Building Bazley's bound for ¹Ag, ³B₃u and ¹B₃u in He₂H₂⁴⁺ (60° rhombus, R = 1.5 bohr)

Two electrons move in the continuum around fixed nuclei: He(1), H(1), He(2) and H(2) go round a rhombus of side R, whose angle at He(1) is 60°, where R = 1.5. In atomic units Ĥ = h₁ + h₂ + 1/r₁₂, with h = −∇²/2 − 2/r_He(1) − 1/r_H(1) − 2/r_He(2) − 1/r_H(2). Energies omit the nuclear repulsion, 1/1.5 + 4·2/1.5 + 4/2.598 ≈ 7.540. The point group is D2h, with He(1) at (1.30, 0, 0), H(1) at (0, 0.75, 0), He(2) at (−1.30, 0, 0) and H(2) at (0, −0.75, 0). In each of the sectors ¹Ag (totally symmetric), ³B₃u (transforming like x) and ¹B₃u, the levels are E₀ ≤ E₁ ≤ …, with each multiplet counted once. Which configurations carry the lower bound on E₀?

Bounds are rounded outwards (lower ones down, upper ones up). Gaps and percentages come from the printed numbers.

The states of h below −0.88 are counted by the eigenvalues above 1 of its Birman–Schwinger kernel. Expanding that in 2024 Sturmians, with a bound on the rest, shows that eigenvalue number 29 is at most 0.986, so there are only 28: 7×ag + 5×b₃u + 5×b₂u + 4×b₁u + 2×b₁g + 2×b₂g + 2×b₃g + au. Gaussian orbitals |i⟩ approximate those, and 2×b₃u + b₂u + 2×ag + b₁g + b₂g + b₃g more, marked °, allow for correlation. Bounds on their residuals prove h ≥ Σ eᵢ|i⟩⟨i| − 0.88(1 − P), where P projects on all 36. These are the main ones used below, with their radius about the centre of charge, their mean inverse distance from each kind of centre (which shows where they sit) and their e:

orbital | √⟨r²⟩ | ⟨1/r_He(1)⟩ | ⟨1/r_H(1)⟩ | e
1ag | 1.23 | 1.04 | 0.91 | −4.458
1b₃u | 1.45 | 1.27 | 0.69 | −4.030
2ag | 1.47 | 0.98 | 0.91 | −2.906
1b₂u | 1.46 | 0.61 | 1.01 | −2.860
3ag | 2.4 | 0.49 | 0.52 | −1.956
2b₃u | 2.9 | 0.50 | 0.41 | −1.689
6ag | 4.2 | 0.30 | 0.32 | −1.108
5b₃u | 4.9 | 0.29 | 0.26 | −0.969
8ag° | 2.9 | 0.69 | 0.63 | −0.477
7b₃u° | 3.1 | 0.88 | 0.52 | −0.287

Without repulsion a configuration has its bare energy, the sum of its e. A state with an electron outside P is only known to lie above −4.458 − 0.88 = −5.338, a ceiling on every bound from these orbitals. Bazley's projection restores part of the repulsion: by Cauchy–Schwarz, 1/r₁₂ is at least the operator that is (Q r₁₂ Q)⁻¹ on a set Q of configurations and 0 elsewhere, so that replacement lowers every level. A bound is set either by an eigenvalue of the matrix inside Q or by something left outside. Q starts from the lowest configuration. Each later step adds the lowest one outside if that holds the bound down, and otherwise the one that gains most at that step. The first few give a certificate: with their bare energies D on a diagonal and a rounded matrix M ≥ Q r₁₂ Q, completing squares in D + M⁻¹ − x leaves as many negative ones as there are eigenvalues below x. That is done with the exact M⁻¹ and shown rounded, without terms under 0.0005, and rounding M and x can leave it a little below the table's row for the same configurations. The conclusions use each table's last row, and not these short certificates.

¹Ag has 9·10/2 (ag⊗ag) + 7·8/2 (b₃u⊗b₃u) + 6·7/2 (b₂u⊗b₂u) + 4·5/2 (b₁u⊗b₁u) + 3·4/2 (b₁g⊗b₁g) + 3·4/2 (b₂g⊗b₂g) + 3·4/2 (b₃g⊗b₃g) + 1·2/2 (au⊗au) = 123 configurations. From above, 256 correlated Gaussians give −8.1958, which leaves 0.7202 to recover from bare (1ag)².

added to Q | its bare energy | bound set by | E₀ ≥ | recovered
(1ag)² | −4.458 − 4.458 = −8.916 | Q's matrix | −8.281 | 88.2%
(1b₃u)² | −4.030 − 4.030 = −8.060 | Q's matrix | −8.262 | 90.8%
1ag 3ag | −4.458 − 1.956 = −6.414 | Q's matrix | −8.252 | 92.2%
1ag 2ag | −4.458 − 2.906 = −7.364 | Q's matrix | −8.247 | 92.9%
(1b₂u)² | −2.860 − 2.860 = −5.720 | Q's matrix | −8.242 | 93.6%
1ag 8ag° | −4.458 − 0.477 = −4.935 | Q's matrix | −8.239 | 94.0%
1ag 6ag | −4.458 − 1.108 = −5.566 | Q's matrix | −8.234 | 94.7%
all 123 |  | Q's matrix | −8.220 | 96.6%

For the first three, with x = −8.252:

rows of M | rows of M⁻¹, to four decimals | diagonal of D + M⁻¹ − x
1.574  −0.549  −0.285 | 0.7267  0.2205  0.0799 | 0.0627
−0.549  1.798  0.032 | 0.2205  0.6232  0.0171 | 0.8152
−0.285  0.032  2.504 | 0.0799  0.0171  0.4082 | 2.2462

The quadratic form is about 2.246(v₃ + 0.036v₁ + 0.008v₂)² + 0.815(v₂ + 0.270v₁)² + 0.0005v₁². Outside Q nothing is below 1ag 2ag at −7.364, so E₀ ≥ −8.252.

³B₃u has 9·7 (ag⊗b₃u) + 6·3 (b₂u⊗b₁g) + 4·3 (b₁u⊗b₂g) + 3·1 (b₃g⊗au) = 96 configurations. From above, 256 correlated Gaussians give −8.0046, which leaves 0.4834 to recover from bare 1ag 1b₃u.

added to Q | its bare energy | bound set by | E₀ ≥ | recovered
1ag 1b₃u | −4.458 − 4.030 = −8.488 | Q's matrix | −8.046 | 91.4%
1b₃u 2ag | −4.030 − 2.906 = −6.936 | Q's matrix | −8.028 | 95.2%
1b₃u 3ag | −4.030 − 1.956 = −5.986 | Q's matrix | −8.025 | 95.8%
1ag 2b₃u | −4.458 − 1.689 = −6.147 | Q's matrix | −8.023 | 96.2%
1ag 7b₃u° | −4.458 − 0.287 = −4.745 | Q's matrix | −8.022 | 96.4%
1ag 5b₃u | −4.458 − 0.969 = −5.427 | Q's matrix | −8.021 | 96.6%
2ag 2b₃u | −2.906 − 1.689 = −4.595 | Q's matrix | −8.020 | 96.8%
all 96 |  | Q's matrix | −8.013 | 98.3%

For the first three, with x = −8.028:

rows of M | rows of M⁻¹, to four decimals | diagonal of D + M⁻¹ − x
2.27  −0.52  −0.21 | 0.4692  0.1106  0.0363 | 0.0092
−0.52  2.20  0.02 | 0.1106  0.4806  0.0051 | 1.5726
−0.21  0.02  2.65 | 0.0363  0.0051  0.3802 | 2.4222

The quadratic form is about 2.422(v₃ + 0.015v₁ + 0.002v₂)² + 1.573(v₂ + 0.070v₁)² + 0.0009v₁². Outside Q nothing is below 1ag 2b₃u at −6.147, so E₀ ≥ −8.028, against the table's −8.025.

¹B₃u has 9·7 (ag⊗b₃u) + 6·3 (b₂u⊗b₁g) + 4·3 (b₁u⊗b₂g) + 3·1 (b₃g⊗au) = 96 configurations. From above, 256 correlated Gaussians give −7.4555, which leaves 1.0325 to recover from bare 1ag 1b₃u.

added to Q | its bare energy | bound set by | E₀ ≥ | recovered
1ag 1b₃u | −4.458 − 4.030 = −8.488 | Q's matrix | −7.627 | 83.4%
1b₃u 2ag | −4.030 − 2.906 = −6.936 | Q's matrix | −7.600 | 86.0%
1ag 2b₃u | −4.458 − 1.689 = −6.147 | Q's matrix | −7.589 | 87.1%
1b₃u 3ag | −4.030 − 1.956 = −5.986 | Q's matrix | −7.580 | 87.9%
1ag 7b₃u° | −4.458 − 0.287 = −4.745 | Q's matrix | −7.573 | 88.6%
1ag 5b₃u | −4.458 − 0.969 = −5.427 | Q's matrix | −7.566 | 89.3%
1b₃u 8ag° | −4.030 − 0.477 = −4.507 | Q's matrix | −7.562 | 89.7%
all 96 |  | Q's matrix | −7.523 | 93.5%

For the first three, with x = −7.59:

rows of M | rows of M⁻¹, to four decimals | diagonal of D + M⁻¹ − x
1.161  −0.321  −0.251 | 0.9276  0.1868  0.0675 | 0.0296
−0.321  1.519  0.207 | 0.1868  0.7025  −0.0342 | 1.3565
−0.251  0.207  2.877 | 0.0675  −0.0342  0.3559 | 1.7989

The quadratic form is about 1.799(v₃ + 0.038v₁ − 0.019v₂)² + 1.356(v₂ + 0.139v₁)² + 0.0009v₁². Outside Q nothing is below 1b₃u 3ag at −5.986, so E₀ ≥ −7.59, against the table's −7.589.

Taking out of the full Q every configuration with an orbital of one symmetry lowers the bounds by:

orbitals | ¹Ag | ³B₃u | ¹B₃u
ag | 0.696 (to bare (1ag)²) | 0.475 (to bare 1ag 1b₃u) | 0.965 (to bare 1ag 1b₃u)
b₃u | 0.019 | 0.475 (to bare 1ag 1b₃u) | 0.965 (to bare 1ag 1b₃u)
b₂u | 0.006 | 0.002 | 0.010
b₁g | under 0.001 | 0.002 | 0.010
b₁u | 0.003 | 0.001 | 0.006
b₂g | under 0.001 | 0.001 | 0.006
b₃g | under 0.001 | under 0.001 | under 0.001
au | under 0.001 | under 0.001 | under 0.001

The full bounds took 26 s. In the vector that attains each (uncertified), the slack comes from the projected repulsion and from replacing h by e. Those two parts reach from the unrounded bound up to that vector's own true energy, and so need not add up to the gap to the Gaussians' upper bound. That gap is also given relative to the ionization energy (the ion's ground energy, from a separate trial function, less this level's upper bound: −4.455 + 8.195 = 3.740 for ¹Ag, −4.455 + 8.004 = 3.549 for ³B₃u, −4.455 + 7.455 = 3.000 for ¹B₃u).

sector | leading weights | true − projected repulsion | ⟨h₁ + h₂⟩ − bare | gap
¹Ag | (1ag)² 0.912, (1b₃u)² 0.080, 1ag 2ag 0.0039 | 0.6346 − 0.6120 = 0.0226 | 0.0058 | 0.0242 (0.65%)
³B₃u | 1ag 1b₃u 0.993, 1b₃u 2ag 0.0058, 1ag 2b₃u 0.00031 | 0.4669 − 0.4633 = 0.0036 | 0.0052 | 0.0084 (0.24%)
¹B₃u | 1ag 1b₃u 0.965, 1b₃u 2ag 0.024, 1ag 2b₃u 0.0044 | 0.9776 − 0.8993 = 0.0783 | 0.0065 | 0.0675 (2.3%)